Weighted Anderson clusters for a spin-½ Heisenberg strip with three sites, one triangle and five squares per cell

Each cell n ∈ ℤ has spins aₙ, bₙ and cₙ of length ½ (ħ = 1), and

H = Σₙ [−aₙ·bₙ − bₙ·cₙ + aₙ·cₙ − aₙ·aₙ₊₁ − cₙ·cₙ₊₁ + cₙ·aₙ₊₂].

Bound the ground-state energy per cell, e, by sharing each coupling among its copies in a finite cluster, equally and then optimally.

Gaps come from the printed, rounded bounds.

If the translates of K add up to H, then e is at least K's lowest level. All bounds are verified and rounded outwards. On the consecutive sites c₁, a₂, b₂, c₂, a₃ (written c₁…a₃), equal shares give

K = −a₂·b₂ − b₂·c₂ + a₂·c₂ − a₂·a₃ − c₁·c₂ + c₁·a₃.

The sectors of K begin at −1.743 for total spin ½ (5 multiplets), −1.309 for 3/2 (4) and −0.5 for 5/2 (1). The lowest is a root of 4λ³ − 6λ² − 14λ + 15. So e ≥ −1.743.

On a₁…a₃, equal shares give

K = −(1/2) (a₁·b₁ + a₂·b₂ + b₁·c₁ + b₂·c₂ + a₁·a₂ + a₂·a₃) + (1/2) (a₁·c₁ + a₂·c₂) − c₁·c₂ + c₁·a₃.

The sectors of K begin at −1.541 for total spin ½ (14 multiplets), −1.5744 for 3/2 (14), −1.327 for 5/2 (6) and −0.5 for 7/2 (1). So e ≥ −1.575.

The lowest multiplet has ⟨a₁·b₁⟩ = 0.17 and ⟨a₂·b₂⟩ = 0.07; ⟨b₁·c₁⟩ = 0.021 and ⟨b₂·c₂⟩ = 0.007; ⟨a₁·c₁⟩ = −0.25 and ⟨a₂·c₂⟩ = −0.57; ⟨a₁·a₂⟩ = 0.223 and ⟨a₂·a₃⟩ = 0.192. To first order, moving part of a positive coupling to a copy with a higher mean, or of a negative coupling to a copy with a lower mean, raises the level, though the joint optimum need not follow this for every copy. Optimizing and rounding gives

K = −0.85 a₁·b₁ − 0.15 a₂·b₂ − 0.85 b₁·c₁ − 0.15 b₂·c₂ + a₁·c₁ + 0.05 a₁·a₂ − 1.05 a₂·a₃ − c₁·c₂ + c₁·a₃.

The sectors of K begin at −1.509 for total spin ½, −1.503 for 3/2, −1.403 for 5/2 and −0.5 for 7/2. So e ≥ −1.509. This cluster's −1.503 in the table below uses the shares before rounding.

Matrix-product states of bond dimension χ give e ≤ −1.169 (χ = 2), −1.283 (χ = 4), −1.305 (χ = 8), −1.312 (χ = 16), −1.315 (χ = 32) and −1.316 (χ = 48). For 12 of the 25 clusters tried, picked by their results, the table has the lower bound with equal shares, that level's total spin, and the bound with optimized shares. A gap is the distance to −1.316 as a fraction of |e| ≈ 1.316.

cluster | spins | states | equal shares | total spin | gap | optimized | gap | time
c₁…a₃ | 5 | 32 | −1.743 | ½ | 32% | −1.743 | 32% | 0.01 s
b₁…a₃ | 6 | 64 | −1.827 | 0 | 39% | −1.743 | 32% | 0.03 s
a₁…a₃ | 7 | 128 | −1.575 | 3/2 | 20% | −1.503 | 14% | 0.04 s
c₁…a₄ | 8 | 256 | −1.482 | 0 | 13% | −1.477 | 12% | 0.07 s
a₁…c₃ | 9 | 512 | −1.526 | ½ | 16% | −1.450 | 10% | 0.2 s
a₁…a₄ | 10 | 1024 | −1.449 | 1 | 10% | −1.422 | 8.1% | 0.4 s
b₁…b₄ | 10 | 1024 | −1.556 | 1 | 18% | −1.476 | 12% | 0.3 s
c₁…c₄ | 10 | 1024 | −1.449 | 1 | 10% | −1.422 | 8.1% | 0.3 s
c₁…a₅ | 11 | 2048 | −1.436 | ½ | 9.1% | −1.407 | 6.9% | 2 s
b₁…a₅ | 12 | 4096 | −1.471 | 0 | 12% | −1.407 | 6.9% | 3 s
a₁…a₅ | 13 | 8192 | −1.415 | 3/2 | 7.5% | −1.38401 | 5.2% | 4 s
c₁…a₆ | 14 | 16384 | −1.404 | 0 | 6.7% | −1.374 | 4.4% | 11 s

So −1.374 ≤ e ≤ −1.316. The lower bound comes from the row c₁…a₆, whose shares are listed below. On c₁…a₅ optimizing gains 0.029. With the rest kept equal, reweighting aₙ·bₙ, bₙ·cₙ, aₙ·aₙ₊₁ and cₙ·cₙ₊₁ alone recovers 19% of the unrounded gain; aₙ·cₙ and cₙ·aₙ₊₂ alone, 64% (separate gains need not add up).

On c₁…a₆, the rounded shares below, listed from left to right, prove e ≥ −1.374. At the optimum, some state of the lowest level gives all copies of a term one mean. The means are uncertified.

term | copies' means at equal shares | new shares | common mean at the optimum | trial state
aₙ·bₙ | 0.06, 0.07, 0.08, 0.05 | −0.12, −0.34, −0.37, −0.17 | 0.075 | 0.079
bₙ·cₙ | 0.05, 0.08, 0.07, 0.06 | −0.17, −0.37, −0.34, −0.12 | 0.075 | 0.079
aₙ·cₙ | −0.45, −0.31, −0.31, −0.45 | 0.14, 0.36, 0.36, 0.14 | −0.338 | −0.303
aₙ·aₙ₊₁ | 0.22, 0.20, 0.21, 0.21 | −0.1, −0.49, −0.37, −0.04 | 0.214 | 0.208
cₙ·cₙ₊₁ | 0.21, 0.21, 0.20, 0.22 | −0.04, −0.37, −0.49, −0.1 | 0.214 | 0.208
cₙ·aₙ₊₂ | −0.53, −0.41, −0.41, −0.53 | 0.14, 0.36, 0.36, 0.14 | −0.457 | −0.440

Periodic rings have the uncertified energies per cell −1.4397 for 3 cells (below [−1.374, −1.316]), −1.3981 for 4 (below) and −1.3629 for 5 (inside).

With coupling J on aₙ·cₙ and cₙ·aₙ₊₂, the cluster a₁…a₃ has these rounded best shares. The upper bounds use χ ≤ 16.

J | equal-share bound | shares of aₙ·bₙ | bₙ·cₙ | aₙ·cₙ | aₙ·aₙ₊₁ | e ≥ | e ≤
0.25 | −0.946 | −0.5, −0.5 | −0.5, −0.5 | 0.25, 0 | 0, −1 | −0.931 | −0.883
0.5 | −1.079 | −0.6, −0.4 | −0.6, −0.4 | 0.4, 0.1 | −0.1, −0.9 | −1.055 | −0.967
1.5 | −2.105 | −1, 0 | −1, 0 | 1.5, 0 | 0.25, −1.25 | −1.985 | −1.699
2 | −2.655 | −1, 0 | −1, 0 | 1.9, 0.1 | 0.4, −1.4 | −2.461 | −2.103